When does the hard sphere with a van der Waals tail first bind in four dimensions, ℓ = 0? Pointwise and averaged bounds

Take H = −∇² − g v(r) (ħ = 1, mass ½) in the continuum in four dimensions, with v(r) = 1/r⁶ outside a hard core at r = 1, where the wavefunction vanishes. Bound states with ℓ = 0 appear at g = g₁, g₂, …. Write the radial function at zero energy as f/r², and bound g₁ by iterating from f₀ = 1. Compare the start 1 − 1/r, and the case of ℓ = 1.

Bounds are rounded outwards (lower ones down, upper ones up), and Temple's parameter ρ is rounded down. Errors and gaps come from the printed numbers.

Let h = Gf be the bounded solution of −h″ + h′/r = v f with h(1) = 0. G has a positive kernel and eigenvalues 1/gⱼ, so g₁ lies between the extremes of f/Gf for any positive f (Collatz–Wielandt). Put fₙ₊₁ = Gfₙ.

v f₀ = 1/r⁶
f₁ = 1/24 − 1/(24r⁴)
f₀/f₁ has its minimum 1/(1/24) = 24 at r = ∞, and diverges at r = 1. Indeed f₀ − 24f₁ = z⁴ ≥ 0, with z = 1/r.
v f₁ = 1/(24r⁶) − 1/(24r¹⁰)
f₂ = 7/5760 − 1/(576r⁴) + 1/(1920r⁸)
f₁/f₂ has its minimum (1/24)/(7/5760) = 240/7 ≈ 34.286 at r = ∞, and has its maximum, from the slopes, (1/6)/(1/360) = 60 at r = 1. Indeed f₁ − (240/7)f₂ = z⁴(1 − z⁴)/56 ≥ 0, with z = 1/r.
v f₂ = 7/(5760r⁶) − 1/(576r¹⁰) + 1/(1920r¹⁴)
f₃ = 31/967680 − 7/(138240r⁴) + 1/(46080r⁸) − 1/(322560r¹²)
f₂/f₃ has its minimum (7/5760)/(31/967680) = 1176/31 ≈ 37.935 at r = ∞, and has its maximum, from the slopes, (1/360)/(1/15120) = 42 at r = 1. Then f₄ is found in the same way, but not written out.

G is symmetric, so aᵢ₊ⱼ = ∫₁^∞ v fᵢ fⱼ dr/r depends only on i + j, and each aₖ/aₖ₊₁ is a Rayleigh quotient above g₁.
a₀ = 1/6 ≈ 0.1666667
a₁ = 1/144 − 1/240 = 1/360 ≈ 0.002777778, a₀/a₁ = 60
a₂ = 7/34560 − 1/5760 + 1/26880 = 1/15120 ≈ 0.00006613757, a₁/a₂ = 42
a₃ = 31/5806080 − 7/1382400 + 1/645120 − 1/5806080 = 1/604800 ≈ 1.653439×10⁻⁶, a₂/a₃ = 40
a₄ = 127/928972800 − 31/232243200 + 1/22118400 − 1/139345920 + 1/2043740160 = 1/23950080 ≈ 4.175351×10⁻⁸, a₃/a₄ = 198/5 = 39.6

Temple's inequality needs a number ρ ≤ g₂. Here Tr G = ∫₁^∞ r v (1 − 1/r²) dr/2 = 1/24 ≈ 0.041667, so g₁ ≤ a₁/a₂ ≤ 42 gives g₂ ≥ 1/(1/24 − 1/42) ≥ 56. With ρ = 56, g₁ ≥ (ρaₖ₊₁ − aₖ)/(ρaₖ₊₂ − aₖ₊₁) if the numerator is positive, and k = 2 gives about 0.0000264550/(6.84758×10⁻⁷). The row for fₙ gives the extremes of fₙ₋₁/fₙ, and then Temple's lower and Rayleigh's upper bound from the unrounded moments up to a₂ₙ, each pair with its relative gap.

iterate | least ratio | greatest | gap/g₁ | Temple | Rayleigh | gap/g₁
f₁ | 24.0 | none | open | none | 42.0 | open
f₂ | 34.2 | 60.0 | 65% | 38.63 | 39.60 | 2.5%
f₃ | 37.9 | 42.0 | 10% | 39.432 | 39.4858 | 0.14%
f₄ | 39.05 | 40.00 | 2.4% | 39.4756 | 39.47888 | 0.0083%

A validated node count gives 39.478417 < g₁ < 39.478418, and g₂ ≈ 157.9. Measured from the middle of that interval, the last step divided the least ratio's error by 3.7 and Rayleigh's by 16. Knowing g₂ ≥ 157 would raise Temple's bound at f₂ to 39.465, and cut its error from 2.1% to 0.034%.

Starting instead from f₀ = 1 − 1/r:
v f₀ = 1/r⁶ − 1/r⁷
f₁ = 11/840 − 1/(24r⁴) + 1/(35r⁵)
f₀/f₁ has an interior minimum just above 37 at r ≈ 1.2, and has its maximum 1/(11/840) = 840/11 ≈ 76.364 at r = ∞.
v f₁ = 11/(840r⁶) − 1/(24r¹⁰) + 1/(35r¹¹)
f₂ = 139/443520 − 11/(20160r⁴) + 1/(1920r⁸) − 1/(3465r⁹)
f₁/f₂ has an interior minimum just above 38.77 at r ≈ 1.1, and has its maximum (11/840)/(139/443520) = 5808/139 ≈ 41.784 at r = ∞.
a₀ = 1/6 − 2/7 + 1/8 = 1/168 ≈ 0.005952381
a₁ = 11/5040 − 11/5880 − 1/240 + 59/9240 − 1/420 = 29/194040 ≈ 0.0001494537, a₀/a₁ = 1155/29 ≈ 39.82759
a₂ = 1/264600 ≈ 3.779289×10⁻⁶, a₁/a₂ = 435/11 ≈ 39.54545
So a₁/a₂ gives g₁ ≤ 39.546, an error of 0.17% instead of 6.4%, and f₁/f₂ lies between 38.77 and 41.8, a gap of 7.7% instead of 65%.

For ℓ = 1, the radial function is f/r³, −h″ + 3h′/r = v f with h(1) = 0, and aᵢ₊ⱼ = ∫₁^∞ v fᵢ fⱼ dr/r³. From f₀ = 1:
v f₀ = 1/r⁶
f₁ = 1/32 − 1/(32r⁴)
f₀/f₁ has its minimum 1/(1/32) = 32 at r = ∞, and diverges at r = 1. Indeed f₀ − 32f₁ = z⁴ ≥ 0, with z = 1/r.
v f₁ = 1/(32r⁶) − 1/(32r¹⁰)
f₂ = 1/1536 − 1/(1024r⁴) + 1/(3072r⁸)
f₁/f₂ has its minimum (1/32)/(1/1536) = 48 at r = ∞, and has its maximum, from the slopes, (1/8)/(1/768) = 96 at r = 1. Indeed f₁ − 48f₂ = z⁴(1 − z⁴)/64 ≥ 0, with z = 1/r.
a₀ = 1/8 = 0.125
a₁ = 1/256 − 1/384 = 1/768 ≈ 0.001302083, a₀/a₁ = 96
a₂ = 1/12288 − 1/12288 + 1/49152 = 1/49152 ≈ 0.00002034505, a₁/a₂ = 64
a₃ = 7/4718592 − 1/589824 + 1/1572864 − 1/11796480 = 1/2949120 ≈ 3.390842×10⁻⁷, a₂/a₃ = 60
a₄ = 13/503316480 − 7/226492416 + 1/75497472 − 1/377487360 + 1/4529848320 = 13/2264924160 ≈ 5.739707×10⁻⁹, a₃/a₄ = 768/13 ≈ 59.07692
Tr G² = 1/3072 ≈ 0.00032552 and g₁ ≤ a₁/a₂ ≤ 64 allow ρ = 110. Temple's quotient at f₂ is about 0.0000169542/(2.92284×10⁻⁷), so the moments give 58.00 ≤ g₁ ≤ 59.08, while f₁/f₂ lies between 48.0 and 96.0. These gaps are 1.8% and 82% of the node count's g₁ ≈ 58.73.